30 spins with all-to-all anisotropic exchange: bounds from sums of squares

30 spins ½ in a fully symmetric state have antiferromagnetic couplings along x and ferromagnetic ones along y, in a field (6, 0, 50). On the 31 states of S = 15, with [S_x, S_y] = iS_z,
H = S_x² − 3 S_y² − 6 S_x − 50 S_z.
Bound the lowest eigenvalue E.

Bounds are rounded outwards (lower ones down, upper ones up). Gaps and percentages come from the printed numbers, unless stated otherwise.

A coherent state along the unit vector n has ⟨S_x²⟩ = 217.5 n_x² + 7.5, so ⟨H⟩ = 217.5 n_x² − 652.5 n_y² − 90 n_x − 750 n_z − 15. At n = (0.052, √0.666671, 0.575), E ≤ −885.34. At the unrounded minimum the curvatures of ⟨H⟩/S are 58.109 and 115.84, so harmonic fluctuations would lower its −885.345 by (√115.84 − √58.109)²/4, to −887.810 (uncertified). With m the projection on the unrounded best n, the states m = 14 and 13 lie 87.0 and 170 above m = 15, and |⟨15|H|13⟩| ≈ 20.8. Mixing m ≥ 13 gives E ≤ −887.862, m ≥ 11 gives E ≤ −888.060, m ≥ 7 gives E ≤ −888.095 and m ≥ −1 gives E ≤ −888.097.

Berezin–Lieb. H is an integral over coherent-state projectors, which resolve the identity, of a function found by S_x → 16 n_x and S_x² → 16·16.5 n_x² − 8. So E is at least that function's minimum on the sphere. The function is 264 n_x² − 792 n_y² − 96 n_x − 800 n_z + 16. Adding 792 (n² − 1) and completing squares, E ≥ 16 − 792 − 48²/1056 − 400²/792 ≥ −980.21.

Real squares. Adding 3 times the Casimir S_x² + S_y² + S_z² = 240 gives H + 720 = 4 S_x² + 3 S_z² − 6 S_x − 50 S_z. Completing each square, E ≥ −720 − 3²/4 − 25²/3 ≥ −930.59. Equality would need the sharp values S_x = 0.75 and S_z ≈ 8.33, against ΔS_x ΔS_y ≥ |⟨S_z⟩|/2 ≈ 4.165.

Complex squares are positive too, and bring in the commutators:
A = 4.0025 S_x + 0.1 iS_y − 3, A†A = 16.02000625 S_x² + 0.01 S_y² − 24.015 S_x − 0.40025 S_z + 9,
B = 3.0025 S_z − 24.95, B†B = 9.01500625 S_z² − 149.82475 S_z + 622.5025.
With 3.0025 times the Casimir,
H + 720.6 = 4.0025 S_x² + 0.0025 S_y² + 3.0025 S_z² − 6 S_x − 50 S_z = A†A/4.0025 + B†B/3.0025 + r S_y² − 3²/4.0025 − 24.95²/3.0025,
where r = 0.0025 − 0.1²/4.0025 ≈ 1.6×10⁻⁶ > 0. So E ≥ −720.6 − 3²/4.0025 − 24.95²/3.0025 ≥ −930.18.

Diagonalization gives E ≤ −888.1230, which is about 2.78 below the best coherent state's −885.345. Gaps are shares of that 2.78. The ground state's unrounded moments give ⟨A†A/4.0025⟩ ≈ 20, ⟨B†B/3.0025⟩ ≈ 22 and ⟨r S_y²⟩ ≈ 0.00023. The harmonic estimate is too high by 11%. The best sums of squares of polynomials of degree d in the spin give these bounds, beside the (uncertified) moments of their dual solutions. Each row has its own certificate, which isn't printed, so d = 1 can beat the rounded squares above.
d | operators | E ≥ | gap | ⟨S_x²⟩ | ⟨S_y²⟩ | ⟨S_z²⟩ | ⟨S_x⟩ | ⟨S_z⟩ | time
1 | 4 | −930.1737 | 1513% | 0.66 | 170.27 | 69.06 | 0.75 | 8.31 | 20 ms
2 | 9 | −889.0342 | 33% | 5.16 | 149.29 | 85.55 | 0.78 | 8.83 | 60 ms
3 | 16 | −888.1994 | 2.7% | 5.63 | 150.02 | 84.35 | 0.78 | 8.78 | 0.2 s
4 | 25 | −888.1316 | 0.31% | 5.69 | 150.20 | 84.12 | 0.78 | 8.77 | 0.4 s
exact | – | −888.1231 | – | 5.69 | 150.21 | 84.09 | 0.78 | 8.77 | –

For other spins, with the linear terms multiplied by S/15, the energy, that scale and each method's gap are below. The row S = 15 uses the figures above, and the others unrounded ones.
S | E ≤ | scale | Berezin–Lieb | real squares | d = 1 | d = 2
7/2 | −50.76 | 2.39 | 942% | 332% | 319% | 1.0%
15/2 | −223.70 | 2.30 | 2045% | 878% | 862% | 23%
15 | −888.12 | 2.78 | 3312% | 1528% | 1513% | 33%
30 | −3546.67 | 5.07 | 3567% | 1690% | 1682% | 16%
60 | −14177.40 | 9.76 | 3668% | 1762% | 1757% | 8.0%